N-representability conditions along a potential curve: starting from the valence electrons of the radical [AsH2] with its As–H2 and As–H3 bonds stretched to 1.75 Å

We compare three geometries.
A. The radical AsH₂ (SMILES [AsH2]), with its As–H2 and As–H3 bonds stretched from 1.50 to 1.75 Å.
B. The radical AsH₂, with its As–H2 and As–H3 bonds stretched from 1.50 to 2.15 Å.
C. The radical AsH₂, with its As–H2 and As–H3 bonds stretched from 1.50 to 3.10 Å.

We keep 7 electrons in 6 localized ROHF/def2-SVP orbitals of the doublet, and freeze the other 28. Filled in the mean field: 1 = s(As), 2 = σ(As–H2), 3 = σ(As–H3). Half filled: 4 = p(As). Empty: 5 = σ*(As–H2), 6 = σ*(As–H3).

H = Σ h_pq E_pq + ½ Σ (pq|rs)(E_pq E_rs − δ_qr E_ps), where E_pq = a_p†a_q + b_p†b_q, and a and b annihilate up and down electrons. Our bounds are for this finite model, defined by these rounded integrals, with h_pq = h_qp, (pq|rs) = (qp|rs) = (rs|pq) and all others zero. Repulsion integrals under 15 were replaced by their mean field. All energies are in millihartree. H leaves out the nuclear repulsion and the frozen electrons' energy, which change with the geometry, so only the gaps can be compared between geometries. Each integral is given at A/B/C.
h11 = −2605/−2615/−2551, h22 = −2444/−2155/−1755, h33 = −2444/−2155/−1755, h44 = −2252/−2206/−2089, h55 = −2034/−1958/−1788, h66 = −2034/−1958/−1788, h12 = −158/−130/−60, h13 = −158/−130/−60, h15 = −96/−91/−50, h16 = −96/−91/−50, h23 = −56/−26/−5, h25 = −177/−219/−297, h26 = −37/0/0, h35 = −37/0/0, h36 = −177/−219/−297, h56 = 28/8/1
(11|11) = 480/472/460, (11|22) = 299/287/257, (11|33) = 299/287/257, (11|44) = 388/399/407, (11|55) = 330/321/297, (11|66) = 330/321/297, (22|22) = 514/439/347, (22|33) = 274/235/181, (22|44) = 307/280/240, (22|55) = 455/409/345, (22|66) = 279/245/195, (33|33) = 514/439/347, (33|44) = 307/280/240, (33|55) = 279/245/195, (33|66) = 455/409/345, (44|44) = 391/396/403, (44|55) = 315/298/270, (44|66) = 315/298/270, (55|55) = 445/415/362, (55|66) = 286/258/213, (66|66) = 445/415/362
(12|12) = 20/26/31, (13|13) = 20/26/31, (14|14) = 76/84/89, (15|15) = 44/47/48, (16|16) = 44/47/48, (24|24) = 16/0/0, (25|25) = 124/131/149, (34|34) = 16/0/0, (36|36) = 124/131/149, (45|45) = 17/15/0, (46|46) = 17/15/0
(11|15) = −16/0/0, (11|16) = −16/0/0, (11|25) = 72/86/110, (11|36) = 72/86/110, (22|12) = 35/34/20, (22|15) = 56/46/25, (22|25) = −77/−71/−67, (22|35) = 19/0/0, (22|36) = 42/43/47, (33|13) = 35/34/20, (33|16) = 56/46/25, (33|25) = 42/43/47, (33|26) = 19/0/0, (33|36) = −77/−71/−67, (44|25) = 54/66/89, (44|36) = 54/66/89, (55|12) = 18/18/0, (55|15) = 33/28/16, (55|25) = −65/−59/−51, (55|36) = 45/50/58, (66|13) = 18/18/0, (66|16) = 33/28/16, (66|25) = 45/50/58, (66|36) = −65/−59/−51
(12|15) = 28/34/39, (13|16) = 28/34/39, (25|36) = 16/21/32

We want one set of conditions that bounds the energy E of the lowest doublet well at all three geometries. Which are needed where? The variational 2-RDM (two-electron reduced density matrix) lower bound, or bootstrap, is a semidefinite program. Its unknowns are the one- and two-body moments (expectation values), and it minimizes ⟨H⟩ under conditions that the true state meets. The moments that it finds, the minimizer, need not be those of any state. They can be taken real, and averaged over spin rotations and the changes of orbitals' signs that leave H unchanged. For an open shell, averaging over rotations makes the program smaller but the bound weaker. We start with the sum rules ⟨N⟩ = 7, ⟨E_pq N⟩ = 7⟨E_pq⟩ and ⟨S²⟩ = ¾, and with ⟨O†O⟩ ≥ 0 for every O that removes two electrons (the P condition), adds two (Q) or moves one (G). At each step we try further conditions, going on to larger ones, up to a limit, if none gains much. We shortlist them by their results, and from that list keep the cheapest that lowers the largest gap at least half as much as the best.

For orbital 1, say, n1 = E11, m1 = 2 − n1, q1 = n1 − 1, S1 is its spin, and z1, s1 and d1 project on zero, single and double occupation. Numbers are computed in floating point unless they are called proved. Proved bounds are rounded outwards. Unproved energies and gains can be off by 1 in their last digit, as we round them so that they add up. Working uses the printed numbers, an expectation value given without working uses the unrounded moments, and a 0 may be a small number rounded.

The upper bounds come from trial states. Their main configurations are given as the number of electrons in each orbital, with their weights rounded down.
At A, the lowest doublet eigenvector is at −10465.891, with 222100 95.3%, 202120 2.0%, 220102 2.0%, 022120 0.10%, 022102 0.10%, 112120 0.09%.
At B, the lowest doublet eigenvector is at −9807.994, with 222100 88.4%, 202120 5.1%, 220102 5.1%, 200122 0.31%, 112120 0.19%, 121102 0.19%.
At C, the lowest doublet eigenvector is at −8886.167, with 222100 57.2%, 202120 17.8%, 220102 17.8%, 200122 5.4%, 112120 0.44%, 121102 0.44%.

Step 1. P, Q and G leave gaps of 1.845, 3.789 and 2.987.

We look at A. We show a few of the moments, rounded, in units of 10⁻⁴. We mostly pick ones that differ a lot from the trial state's, or that a test below depends on.
moment | meaning | trial state | minimizer
d5 | σ*(As–H2) doubly occupied | 230 | 240
S2·S4 | spin correlation of σ(As–H2) and p(As) | 0 | −76
S3·S4 | spin correlation of σ(As–H3) and p(As) | 0 | −76
S4·S5 | spin correlation of p(As) and σ*(As–H2) | 0 | 88
S4·S6 | spin correlation of p(As) and σ*(As–H3) | 0 | 88
E51² | a pair from s(As) to σ*(As–H2) | −637 | −934
E61² | a pair from s(As) to σ*(As–H3) | −637 | −934
Against the trial state, the minimizer changes the terms of H that move no electrons by +4.11. Among the others, it saves most on moving a pair from s(As) to σ*(As–H2) (−1.31), then a pair from s(As) to σ*(As–H3) (−1.31), then two electrons from σ(As–H2) and σ(As–H3) to σ*(As–H2) and σ*(As–H3) (−0.83).

To find the numbered tests, we scan thousands of simple inequalities at the minimizer, and pick a few that it breaks, favouring short ones with a large estimated gain.

(1) W = S1·S5 − S4·S5 vanishes unless σ*(As–H2) has an unpaired electron. If only orbital 1 has one too, W ≥ −¾, and if only 4 has, W ≥ −¼. If both have, W is 0 in the quartet and ±½√3 in the doublets. So, rounding down, W ≥ −⅞ s5.
⟨⅞ s5 + S1·S5 − S4·S5⟩ = ⅞(7) + (−1) − 88 ≈ −83, which is impossible. The trial state gives 6.1.

We look at B.
moment | meaning | trial state | minimizer
S2·S4 | spin correlation of σ(As–H2) and p(As) | −2 | −300
S3·S4 | spin correlation of σ(As–H3) and p(As) | −2 | −300
S4·S5 | spin correlation of p(As) and σ*(As–H2) | 0 | 291
S4·S6 | spin correlation of p(As) and σ*(As–H3) | 0 | 291
E51² | a pair from s(As) to σ*(As–H2) | −648 | −973
Against the trial state, the minimizer changes the terms of H that move no electrons by +4.94. Among the others, it saves most on moving a pair from s(As) to σ*(As–H2) (−1.53), then a pair from s(As) to σ*(As–H3) (−1.53), then two electrons from σ(As–H2) and σ(As–H3) to σ*(As–H2) and σ*(As–H3) (−1.51).

(2) The spin of p(As) can couple to σ*(As–H3) only while that holds one electron, and S4·S6 is −¾ in a singlet and ¼ in a triplet. So S4·S6 ≤ ¼ s6.
⟨¼ s6 − S4·S6⟩ = ¼(25) − 291 ≈ −285, which is impossible. The trial state gives 3.1.

(3) An odd number of electrons in p(As) leaves a net spin. With Y = q4 and T = S4 − 2 S5 − 2 S6, Y + 2Tz is odd, so its square is at least 1, and averaging over rotations gives 3Y² + 4T² ≥ 3.
⟨Y²⟩ = ⟨1 − s4⟩ = 10000 − 9924 = 76
⟨T²⟩ = ⟨¾ s4 + 3 s5 + 3 s6 − 4 S4·S5 − 4 S4·S6 + 8 S5·S6⟩ = ¾(9924) + 3(25) + 3(25) − 4(291) − 4(291) + 8(12) = 5361
⟨3Y² + 4T² − 3⟩ = 3(76) + 4(5361) − 30000 = −8328, which is impossible. The trial state gives 256.

We look at C.
moment | meaning | trial state | minimizer
z1 | s(As) empty | 12 | 41
m2m3 | holes in σ(As–H2) times holes in σ(As–H3) | 2247 | 411
m2n6 | holes in σ(As–H2) times electrons in σ*(As–H3) | 2288 | 625
S1·S4 | spin correlation of s(As) and p(As) | 15 | 55
E52E63 | electrons from σ(As–H2) to σ*(As–H2) and from σ(As–H3) to σ*(As–H3) | −309 | −1150
Against the trial state, the minimizer changes the terms of H that move no electrons by +3.31. Among the others, it saves most on moving two electrons from σ(As–H2) and σ(As–H3) to σ*(As–H2) and σ*(As–H3) (−5.38), then an electron from σ(As–H2) to σ*(As–H2) (−1.69), then an electron from σ(As–H3) to σ*(As–H3) (−1.69).

(4) The spin of p(As) can couple to s(As) only while that holds one electron. So S1·S4 ≤ ¼ s1.
⟨¼ s1 − S1·S4⟩ = ¼(155) − 55 = −16.25, which is impossible. The trial state gives 17.9.

Erdahl's T1 condition is ⟨O†O + OO†⟩ ≥ 0 for any sum O of products of three annihilators. The three-body terms cancel. T2 is like T1, but for products of a creator followed by two annihilators. Braces limit O to some orbitals. Three sets in braces give the orbitals for each of O's three factors. Doublet or quartet limits O to that spin. We can ask that a few orbitals have a positive reduced density matrix, with only the electron numbers and spins that the other orbitals can complete. Its higher moments are new unknowns, shared with any other condition on those orbitals.
A condition's cost is its number of Lagrange multipliers: one for an equation or inequality, and r(r + 1)/2 for each spin block with r rows, which makes 2034 for P, Q and G. Its gain is the rise in the bound when we add it and solve again.
To search for good orbitals for a type of condition, we estimate the gains of many choices at one geometry, solve with up to three of the most promising, and list the best at that geometry. Other candidates may just take the orbitals of a numbered test. In all we solve with 18 conditions, and list 12.
condition | cost | gain at A | gain at B | gain at C | largest gap
(2) alone | 1 | 0.013 | 0.740 | 0.002 | 3.049
T1 on {2}{4}{5} | 4 | 0.011 | 0.727 | 0.002 | 3.062
density matrix of {4,5} | 15 | 0.013 | 0.759 | 0.009 | 3.030
density matrix of {4,6} | 15 | 0.013 | 0.759 | 0.009 | 3.030
density matrix of {1,4} | 15 | 0.007 | 0.175 | 0.201 | 3.614
(4) for every choice of orbitals | 30 | 0.056 | 1.586 | 0.202 | 2.785
(3) for every choice of orbitals | 60 | 0.026 | 1.395 | 0.003 | 2.984
quartet T2 on {2,3}†{2,4,6}{3,4,6} | 78 | 0.024 | 1.289 | 0.077 | 2.910
(1) for every choice of orbitals | 120 | 0.026 | 1.481 | 0.003 | 2.984
T1 on {1,2,3,6} | 220 | 0.515 | 0.437 | 0.258 | 3.352
T1 on {1,2,4,5} | 220 | 0.396 | 1.236 | 0.135 | 2.852
doublet T2 on {1,2,3}†{4}{1,2,3,4} | 231 | 0.015 | 0.177 | 0.337 | 3.612
We keep (2) alone, and the gaps become 1.832, 3.049 and 2.985.

Step 2. The largest gap is at B.
moment | meaning | trial state | minimizer
d5 | σ*(As–H2) doubly occupied | 586 | 628
S2·S4 | spin correlation of σ(As–H2) and p(As) | −2 | −162
S3·S4 | spin correlation of σ(As–H3) and p(As) | −2 | −139
S4·S5 | spin correlation of p(As) and σ*(As–H2) | 0 | 291
E51² | a pair from s(As) to σ*(As–H2) | −648 | −983

(5) Let T = S2 + S3 + S4, the spin of σ(As–H2), σ(As–H3) and p(As), and X = s4 − s2 − s3. If just 4 is singly occupied, X = 1 and a spin is left over, so T² ≥ ¾. Otherwise X ≤ 0. So T² ≥ ¾X.
⟨T² − ¾X⟩ = ⟨(3/2) s2 + (3/2) s3 + 2 S2·S3 + 2 S2·S4 + 2 S3·S4⟩ = (3/2)(54) + (3/2)(57) + 2(−7) + 2(−162) + 2(−139) = −449.5, which is impossible. The trial state gives 82. Mixing in 449.5/531.5 ≈ 85% of the trial state would repair it, so alone it can close at most that much of the gap.

(6) An odd number of electrons in s(As) and p(As) leaves a net spin. With Y = m1 − q4 and T = S1 + S4 − 2 S5, Y + 2Tz is odd, so 3Y² + 4T² ≥ 3.
⟨Y²⟩ = ⟨1 + m1 + 2 z1 − s4 − 2 m1q4⟩ = 10000 + 159 + 2(53) − 9905 − 2(53) = 254
⟨T²⟩ = ⟨¾ s1 + ¾ s4 + 3 s5 + 2 S1·S4 − 4 S1·S5 − 4 S4·S5⟩ = ¾(52) + ¾(9905) + 3(24) + 2(26) − 4(−1) − 4(291) ≈ 6432
⟨3Y² + 4T² − 3⟩ = 3(254) + 4(6432) − 30000 = −3510, which is impossible. The trial state gives 750. So alone it can close at most 3510/4260 ≈ 82% of the gap.

We solve with 13 conditions, and list 10.
condition | cost | gain at A | gain at B | gain at C | largest gap
(5) alone | 1 | 0.003 | 0.412 | 0.000 | 2.985
(6) alone | 1 | 0.009 | 0.583 | 0.000 | 2.985
doublet T2 on {5}†{4}{5} | 3 | 0.014 | 0.768 | 0.001 | 2.984
density matrix of {4,5} | 15 | 0.014 | 0.789 | 0.008 | 2.977
T1 on {4}{5}{1,2,6} | 27 | 0.014 | 0.769 | 0.003 | 2.982
density matrix of {1,4,5} | 104 | 0.148 | 1.055 | 0.238 | 2.747
density matrix of {2,3,4} | 104 | 0.005 | 0.536 | 0.233 | 2.752
density matrices of {1,2,5} and {1,3,6} | 208 | 0.882 | 1.040 | 0.369 | 2.616
density matrices of {2,3,4} and {2,3,6} | 208 | 0.101 | 0.702 | 0.573 | 2.412
quartet T2 on {2,3}†{1,3,4,5}{2,3,4,5} | 210 | 0.040 | 0.582 | 0.103 | 2.882
We keep the density matrices of {2,3,4} and {2,3,6}, and the gaps become 1.731, 2.347 and 2.412.

Step 3. The largest gap is at C.
moment | meaning | trial state | minimizer
m2m3 | holes in σ(As–H2) times holes in σ(As–H3) | 2247 | 1728
m3n5 | holes in σ(As–H3) times electrons in σ*(As–H2) | 2288 | 1796
S5·S6 | spin correlation of σ*(As–H2) and σ*(As–H3) | −3 | 1
E23E65 | electrons from σ(As–H3) to σ(As–H2) and from σ*(As–H2) to σ*(As–H3) | −302 | −1583
E52E63 | electrons from σ(As–H2) to σ*(As–H2) and from σ(As–H3) to σ*(As–H3) | −309 | −1285

(7) This tests the amplitude for moving two electrons from σ(As–H3) and σ*(As–H2) to σ(As–H2) and σ*(As–H3) with the T2 operators u = E56a5, v = n5a6 and w = E23a5, writing (u,v) for ⟨u†v + vu†⟩.
(u,u) = ⟨n5 − d5 − 2 S5·S6⟩ = 4856 − 2412 − 2(1) = 2442
(v,v) = ⟨n5 + 2 d5⟩ = 4856 + 2(2412) = 9680
(w,w) = ⟨m3 − ½ m2m3 + ½ m2n5 − ½ m3n5 − 2 S2·S3⟩ = 4752 − ½(1728) + ½(9478) − ½(1796) − 2(−7) = 7743
(u,v) = ⟨−½ n5 − d5⟩ = −½(4856) − 2412 = −4840
(u,w) = ⟨E23E65⟩ = −1583
(v,w) = ⟨−½ E23E65⟩ = −½(−1583) = 791.5
For O = 8u + 4v + w, (O,O) = 64(2442) + 16(9680) + 7743 + 64(−4840) + 16(−1583) + 8(791.5) = −9845, which is impossible. The trial state gives 4986.

We solve with 30 conditions, and list 12. From a long list like this one we also drop some at random, but never the best of all at that geometry.
condition | cost | gain at A | gain at B | gain at C | largest gap
(7) with any coefficients | 6 | 0.000 | 0.000 | 0.023 | 2.389
T2 on {2,5}†{5}{3,6} | 46 | 0.026 | 0.040 | 0.029 | 2.383
quartet T2 on {1,2,3}†{1,3,5}{2,3,5} | 171 | 0.295 | 0.253 | 0.026 | 2.386
T1 on {1,2,4,5} | 220 | 0.378 | 0.662 | 0.154 | 2.258
T1 on {1,2,3,6} | 220 | 0.452 | 0.376 | 0.209 | 2.203
density matrices of {1,2,5}, {1,3,6} and {2,3,5} | 312 | 0.956 | 1.134 | 0.522 | 1.890
doublet T2 on {3,4,5,6}†{2,6}{5,6} | 406 | 0.061 | 0.194 | 0.041 | 2.371
density matrices of {1,2,3}, {1,2,5}, {1,3,6} and {2,3,5} | 416 | 1.067 | 1.233 | 0.555 | 1.857
T2 on {1,3,4,6}†{5}{1,2,5,6} | 484 | 0.041 | 0.243 | 0.080 | 2.332
T1 on {1,5,6}{1,2,3,6}{2,3,5,6} | 796 | 1.128 | 1.123 | 0.666 | 1.746
T1 on {1,2,3,5,6} | 875 | 1.206 | 1.183 | 0.836 | 1.576
quartet T2 on {1,2,3,5,6}†{2,4,5,6}{3,4,5,6} | 1275 | 0.480 | 0.350 | 0.108 | 2.304
We keep the density matrices of {1,2,5}, {1,3,6} and {2,3,5}, and the gaps become 0.775, 1.213 and 1.890.

Step 4. The largest gap is at C.
moment | meaning | trial state | minimizer
S2·S4 | spin correlation of σ(As–H2) and p(As) | −12 | −54
S3·S4 | spin correlation of σ(As–H3) and p(As) | −12 | −54
E23E65 | electrons from σ(As–H3) to σ(As–H2) and from σ*(As–H2) to σ*(As–H3) | −302 | −1550
E43E54 | electrons from σ(As–H3) to p(As) and from p(As) to σ*(As–H2) | 27 | −1949
E52E63 | electrons from σ(As–H2) to σ*(As–H2) and from σ(As–H3) to σ*(As–H3) | −309 | −1399

T2′ extends T2 by letting each of its two squares add its own single annihilators, on any of the same orbitals, to O.
(8) This tests the amplitude for moving two electrons from σ(As–H3) and σ*(As–H2) to σ(As–H2) and σ*(As–H3) with the T2′ operators u = E32a5, v = E65a5 and w = a4E42.
(u,u) = ⟨m2 − ½ m2m3 − ½ m2n5 + ½ m3n5 − 2 S2·S3⟩ = 60
(v,v) = ⟨½ n6 + d5 − ½ n5n6⟩ = 3746
(w,w) = ⟨½ − ½ q4 + ½ s4 − 2 S2·S4⟩ = 10091
(u,v) = ⟨½ E23E65⟩ = −775
(u,w) = ⟨−½ E53 − ½ E43E54⟩ = 1033
(v,w) = 0
For O = 12u + 2v − w, (O,O) = 144(60) + 4(3746) + 10091 + 48(−775) − 24(1033) − 4(0) = −28277, which is impossible. The trial state gives 21380. So alone it can close at most 28277/49657 ≈ 57% of the gap.

We solve with 17 conditions, and list 11.
condition | cost | gain at A | gain at B | gain at C | largest gap
(8) alone | 1 | 0.000 | 0.000 | 0.006 | 1.884
quartet T2 on {1,2,4,5}†{2,5,6}{3,5,6} | 300 | 0.090 | 0.078 | 0.077 | 1.813
density matrices of {2,4,6}, {3,4,5}, {3,5,6} and {4,5,6} | 416 | 0.129 | 0.211 | 0.045 | 1.845
T2′ on {3,4,6}†{2,5}{4,5} | 541 | 0.013 | 0.073 | 0.057 | 1.833
T1 on {1,2,3,5,6} | 875 | 0.335 | 0.281 | 0.602 | 1.288
quartet T2 on {1,2,3,5,6} | 1275 | 0.348 | 0.381 | 0.375 | 1.515
doublet T2 on {1,2,3,5,6}†{1,2}{2,3,5} | 1540 | 0.007 | 0.000 | 0.276 | 1.614
doublet T2 on {1,5}†{1,2,3,4}{3,4,5,6} | 1596 | 0.130 | 0.254 | 0.027 | 1.863
all of T1 | 2695 | 0.343 | 0.392 | 0.700 | 1.190
quartet T2 on {1,2,3,5,6}†{1,3,4,5,6}{2,3,4,5,6} | 2850 | 0.351 | 0.455 | 0.505 | 1.385
doublet T2 on {2,3,5,6}†{2,4,6}{1,3,4,5} | 4278 | 0.024 | 0.179 | 0.373 | 1.517
We keep T1 on {1,2,3,5,6}, and the gaps become 0.440, 0.932 and 1.288.

Step 5. The largest gap is at C.
moment | meaning | trial state | minimizer
q4 | excess electrons in p(As) | 0 | 26
s4 | p(As) singly occupied | 10000 | 9925
S1·S4 | spin correlation of s(As) and p(As) | 15 | 50
E52 | an electron from σ(As–H2) to σ*(As–H2) | 119 | 100
E52E63 | electrons from σ(As–H2) to σ*(As–H2) and from σ(As–H3) to σ*(As–H3) | −309 | −652

We solve with 11 conditions, and list 8.
condition | cost | gain at A | gain at B | gain at C | largest gap
density matrix of {2,3,5,6} | 846 | 0.153 | 0.324 | 0.412 | 0.876
T1 on {2,3,4,5,6} | 875 | 0.001 | 0.055 | 0.012 | 1.276
quartet T2 on {1,2,3,5,6} | 1275 | 0.166 | 0.228 | 0.143 | 1.145
density matrices of {1,2,3,4} and {1,4,5,6} | 1692 | 0.217 | 0.421 | 0.334 | 0.954
density matrices of {1,2,3,4} and {1,2,4,5} | 1692 | 0.213 | 0.437 | 0.399 | 0.889
density matrices of {1,2,3,4} and {2,3,5,6} | 1692 | 0.318 | 0.624 | 0.701 | 0.587
all of T1 | 2695 | 0.008 | 0.111 | 0.098 | 1.190
quartet T2 on {1,2,3,5,6}†{1,3,4,5,6}{2,3,4,5,6} | 2850 | 0.181 | 0.324 | 0.249 | 1.039
We keep the density matrix of {2,3,5,6}, and the gaps become 0.287, 0.608 and 0.876.

Step 6. The largest gap is at C.
moment | meaning | trial state | minimizer
S1·S4 | spin correlation of s(As) and p(As) | 15 | 47
S4·S5 | spin correlation of p(As) and σ*(As–H2) | −1 | −16
S4·S6 | spin correlation of p(As) and σ*(As–H3) | −1 | −16
E21 | an electron from s(As) to σ(As–H2) | 544 | 593
E31 | an electron from s(As) to σ(As–H3) | 544 | 593

We solve with 6 conditions, and list 5.
condition | cost | gain at A | gain at B | gain at C | largest gap
doublet T2 on {1,2,3}†{1}{4} | 21 | 0.089 | 0.076 | 0.000 | 0.876
density matrix of {1,2,3,4} | 846 | 0.165 | 0.300 | 0.289 | 0.587
density matrices of {1,2,3,4} and {1,4,5,6} | 1692 | 0.181 | 0.332 | 0.295 | 0.581
all of T1 | 2695 | 0.004 | 0.050 | 0.083 | 0.793
doublet T2 on {1,2,3,4,5,6}†{2,3,5,6}{2,4,5,6} | 9591 | 0.003 | 0.046 | 0.056 | 0.820
We keep the density matrix of {1,2,3,4}, and the gaps become 0.122, 0.308 and 0.587.

The non-parallelity error, the largest gap less the smallest, has gone from 1.944 to 0.465. For comparison, P, Q and G would leave 0.501, 0.998 and 1.900 with all of T1 at a cost of 2695, or 0.025, 0.111 and 0.290 with all of T2′ at a cost of 30201.

For the member of the multiplet with Sz = S, which S₊ annihilates, instead of the average over rotations, P, Q and G alone would cost 5772 and leave an energy gap of 1.164 at A, 1.491 at B and 2.231 at C.

For the conditions that we kept, the Lagrange multipliers write H as a constant plus terms with nonnegative expectation values (a sum-of-squares certificate, too long to print). Rounding them and the trial states, checking in exact arithmetic and rounding the result outwards proves −10466.015 ≤ E(A) ≤ −10465.891, −9808.302 ≤ E(B) ≤ −9807.993 and −8886.754 ≤ E(C) ≤ −8886.166.
Evaluating the certificate in the trial state shows where the remaining gap at C is, rounded so as to add up: 0.001 in P, 0.075 in Q, 0.165 in G, 0.001 in the density matrices of {2,3,4} and {2,3,6}, 0.066 in the density matrices of {1,2,5}, {1,3,6} and {2,3,5}, 0.029 in T1 on {1,2,3,5,6}, 0.014 in the density matrix of {2,3,5,6} and 0.236 in the density matrix of {1,2,3,4}. The other condition has under 0.001.